The first electron miniband of a CdTe/CdMgTe superlattice with four layers in 7.9 nm

At zero in-plane momentum, an electron's envelope u(z) has H = −(d/dz) p (d/dz) + V, with p = (38.1/m) meV nm² for a relative mass m. These model layers repeat without end:

layer | material | d (nm) | V (meV) | m
1 | Cd0.7Mg0.3Te | 1.2 | 360 | 0.12
2 | CdTe | 2 | 0 | 0.1
3 | Cd0.7Mg0.3Te | 1.2 | 360 | 0.12
4 | CdTe | 3.5 | 0 | 0.1

Enclose miniband 1 for all Bloch vectors, in meV.

All bounds are rounded outwards (lower ones down, upper ones up). Widths, gaps and percentages come from the printed bounds.

A free (Neumann) cut lets u jump, so it can only lower the levels. A hard (Dirichlet) one forces u = 0, and can only raise them. Neither leaves any dependence on the Bloch vector. Cutting all four interfaces leaves boxes with levels V + p(jπ/d)², from j = 0 if free and j = 1 if hard. Here p ≈ 317.5, 381.0, 317.5, 381.0 and pπ²/d² ≈ 2176, 940.1, 2176, 307.0. Rounded outwards, the free levels start 0, 0 and the hard ones 307, 941.

Cutting through the middles of layers 1 and 3 leaves two wells.

between layers | lowest free levels ≥ | lowest hard levels ≤
1 and 3 | 118.7 | 354.6
3 and 1 | 71.5, 328.1 | 165.7, 667.8

Sorted, these put miniband 1 in [71.5, 165.7] and miniband 2 above 118.7, which doesn't separate them.

Each level is certified by a count. A layer's solution with end values u and w gives ⟨H − E⟩ = a(u² + w²) − 2buw, where q = √(|E − V|/p), a = pq cot qd and b = pq/sin qd (hyperbolic if E < V). Adding these forms gives an exact Schur complement, a cyclic matrix in which neighbouring interfaces couple by −b (the last by +b if u is antiperiodic). So the levels below E number Σ ⌊qd/π⌋, over layers with E > V, plus that matrix's negative pivots (Wittrick–Williams).

By Floquet theory the bottom of miniband 1 is the first periodic level. At E = 84.9, with p and q unrounded in the later columns:

layer | E − V | q | qd | a | b
1 | −275.1 | 0.9308 | 1.117 | 366.44 | 216.64
2 | 84.9 | 0.4721 | 0.944 | 130.22 | 222.05
3 | −275.1 | 0.9308 | 1.117 | 366.44 | 216.64
4 | 84.9 | 0.4721 | 1.652 | −14.67 | 180.45

From the interface before layer 1, the diagonal is 351.77, 496.66, 496.66, 351.77 and the corner entry −180.45. These rounded entries have pivots 352, 363, 361, 0.82, of the same signs as the exact ones, so the count is 0 + 0 = 0 and the bottom is above 84.9.

The top of miniband 1 is the first antiperiodic level. At E = 111.9:

layer | E − V | q | qd | a | b
1 | −248.1 | 0.8840 | 1.061 | 357.096 | 220.784
2 | 111.9 | 0.5419 | 1.084 | 109.316 | 233.632
3 | −248.1 | 0.8840 | 1.061 | 357.096 | 220.784
4 | 111.9 | 0.5419 | 1.897 | −69.803 | 217.959

From the interface before layer 1, the diagonal is 287.293, 466.412, 466.412, 287.293 and the corner entry 217.959. These rounded entries have pivots 287, 297, 282, −0.60, of the same signs as the exact ones, so the count is 0 + 1 = 1 and the top is below 111.9.

Bisecting on the same count gives the levels for each choice of cut:

cut at | bottom ≥ | top ≤ | excess over the last row's width | time
every interface | 0 | 307 | 1043% | –
every barrier | 71.5 | 165.7 | 251% | 0.2 s
middle of layer 1 only | 81.4 | 124.1 | 59% | 70 ms on average
middle of layer 2 only | 84.99 | 111.84 | none to these digits | –
middle of layer 3 only | 81.4 | 124.1 | 59% | –
middle of layer 4 only | 84.9 | 177.5 | 245% | –
no cut | 84.99 | 111.84 | – | 49 ms

The free cut in layer 1 loses about 3.6 at the bottom. Adding γu² just after it and subtracting γu² just before it changes nothing in the uncut crystal, but makes the bound 84.00 at γ = −34, 84.99 at γ = −69 and 77.55 at γ = −140 meV nm. These γ are chosen from the uncut crystal's edge state, as about half, once and twice its p(du/dz)/u ≈ −68.6 there.

With no cut, the bottom is also at most 85.00 and the top at least 111.83, so the width lies in [26.83, 26.85]. Miniband 2 starts in [177.45, 177.46], so the gap above lies in [65.61, 65.63].